A one-dimensional mixture of four Bose gases with contact repulsion

Spinless particles fill an infinite line, with ħ = 1, total density 1 and pair potentials λc δ(x − x′). We bound the ground-state energy per particle, E, at λ = 0.05, 0.2, 0.5 and 5.

Species | Density | Mass | c with A | c with B | c with C | c with D
A (boson) | 0.3 | 1 | 3 | 1 | 0 | 3
B (boson) | 0.3 | 1 | 1 | 4 | 2 | 5
C (boson) | 0.3 | 1 | 0 | 2 | 2 | 2
D (boson) | 0.1 | 1 | 3 | 5 | 2 | 6

Bounds on E and e(γ) are rounded outwards (lower ones down, upper ones up). Gaps come from the printed numbers.

A Lieb–Liniger gas of density n, inverse mass μ and coupling g has the energy density μn³e(γ)/2, with γ = g/(μn). Here e rises from γ at weak coupling to π²/3, and is enclosed from its integral equation, at the unrounded γ. The lowest state of any symmetry is bosonic, so this is a lower bound for any set of species that share μ and g. Split H into such pieces, where the μ's of those that hold a species add to at most its 1/mass, and the g's of those that hold a pair to at most its λc. The pieces' energies add to a lower bound.

λ | Piece | n | μ | g | γ | e(γ) ≥ | Energy
0.05 | ABD | 0.7 | 0.22 | 0.05 | 0.325 | 0.2529 | 0.00954
0.05 | BCD | 0.7 | 0.46 | 0.1 | 0.311 | 0.2433 | 0.01919
0.05 | AD | 0.4 | 0.2 | 0.09 | 1.13 | 0.6988 | 0.00447
0.05 | BD | 0.4 | 0.106 | 0.046 | 1.08 | 0.6800 | 0.00231
0.05 | A | 0.3 | 0.58 | 0.01 | 0.0575 | 0.05183 | 0.00041
0.05 | B | 0.3 | 0.214 | 0.004 | 0.0623 | 0.05595 | 0.00016
0.05 | D | 0.1 | 0.014 | 0.014 | 10.0 | 2.310 | 0.00002
So E ≥ 0.0361. Unused coupling: AD 0.01, BD 0.054.
0.2 | ABD | 0.7 | 0.26 | 0.2 | 1.10 | 0.6866 | 0.03062
0.2 | BCD | 0.7 | 0.6 | 0.4 | 0.952 | 0.6156 | 0.06335
0.2 | AD | 0.4 | 0.0089 | 0.013 | 3.65 | 1.509 | 0.00043
0.2 | BD | 0.4 | 0.13 | 0.195 | 3.75 | 1.531 | 0.00637
0.2 | A | 0.3 | 0.7311 | 0.387 | 1.76 | 0.9654 | 0.00953
0.2 | B | 0.3 | 0.01 | 0.005 | 1.67 | 0.9283 | 0.00013
0.2 | D | 0.1 | 0.0011 | 0.392 | 3560 | 3.286 | 2×10⁻⁶
So E ≥ 0.1104. Unused coupling: AD 0.387, BD 0.205.
0.5 | ABD | 0.7 | 0.28 | 0.5 | 2.55 | 1.226 | 0.0589
0.5 | BCD | 0.7 | 0.65 | 1 | 2.20 | 1.116 | 0.1244
0.5 | BD | 0.4 | 0.0687 | 0.5 | 18.2 | 2.677 | 0.0059
0.5 | A | 0.3 | 0.72 | 1 | 4.63 | 1.705 | 0.0166
0.5 | D | 0.1 | 0.0013 | 1 | 7690 | 3.288 | 2×10⁻⁶
So E ≥ 0.205. Unused coupling: AD 1, BD 0.5.
5 | ABD | 0.7 | 0.31 | 5 | 23.0 | 2.789 | 0.1483
5 | BCD | 0.7 | 0.69 | 9.4 | 19.5 | 2.710 | 0.3207
5 | A | 0.3 | 0.69 | 10 | 48.3 | 3.033 | 0.0283
5 | C | 0.3 | 0.31 | 0.6 | 6.45 | 1.977 | 0.0083
So E ≥ 0.505. Unused coupling: AD 10, BB 5.6, BC 0.6, BD 10.6, CD 0.6, DD 15.6.

From above, a group of species shares one Lieb–Liniger wavefunction, with μ averaged over its particles and g over its pairs. Groups that overlap are independent, and add the mean field λc n n′ for each two of their species. Separate domains divide the line; n is then the density inside one, and its energy is weighted by its share.

λ | Group | Domain (share) | n | μ | g | γ | e(γ) ≤ | Energy
0.05 | A | 1 (0.83) | 30/83 | 1 | 0.15 | 0.415 | 0.3127 | 0.00613
0.05 | BC | 1 (0.83) | 60/83 | 1 | 0.125 | 0.173 | 0.1444 | 0.02264
0.05 | D | 2 (0.17) | 10/17 | 1 | 0.3 | 0.510 | 0.3722 | 0.00644
Mean field adds 0.00542, so E ≤ 0.0407.
0.2 | A | 1 (0.84) | 5/14 | 1 | 0.6 | 1.68 | 0.9336 | 0.01786
0.2 | BC | 1 (0.84) | 5/7 | 1 | 0.5 | 0.700 | 0.4828 | 0.07390
0.2 | D | 2 (0.16) | 0.625 | 1 | 1.2 | 1.92 | 1.023 | 0.01998
Mean field adds 0.02143, so E ≤ 0.1332.
0.5 | A | 1 (0.84) | 5/14 | 1 | 1.5 | 4.20 | 1.625 | 0.0311
0.5 | BC | 1 (0.84) | 5/7 | 1 | 1.25 | 1.75 | 0.9602 | 0.1470
0.5 | D | 2 (0.16) | 0.625 | 1 | 3 | 4.80 | 1.736 | 0.0339
Mean field adds 0.0536, so E ≤ 0.266.
5 | A | 1 (0.48) | 0.625 | 1 | 15 | 24.0 | 2.807 | 0.1645
5 | C | 1 (0.48) | 0.625 | 1 | 10 | 16.0 | 2.609 | 0.1529
5 | B | 2 (0.39) | 10/13 | 1 | 20 | 26.0 | 2.840 | 0.2521
5 | D | 3 (0.13) | 10/13 | 1 | 30 | 39.0 | 2.978 | 0.0881
So E ≤ 0.658.

Method | λ = 0.05 | λ = 0.2 | λ = 0.5 | λ = 5
E ≥, pieces of one species (0.03 s per λ) | 0.0153 | 0.0431 | 0.071 | 0.124
E ≥, pieces of up to two species (0.09 s) | 0.0302 | 0.0923 | 0.167 | 0.387
E ≥, pieces of up to three species (0.1 s) | 0.0361 | 0.1104 | 0.205 | 0.505
E ≥, pieces of up to four species (0.1 s) | 0.0361 | 0.1104 | 0.205 | 0.505
E ≤, all independent | 0.0439 | 0.1572 | 0.357 | 2.975
E ≤, one group | 0.0439 | 0.1522 | 0.321 | 1.158
E ≤, all apart | 0.0667 | 0.2204 | 0.440 | 1.281
E ≤, best grouping | 0.0407 | 0.1332 | 0.266 | 0.658
best gap/upper bound | 11% | 17% | 23% | 23%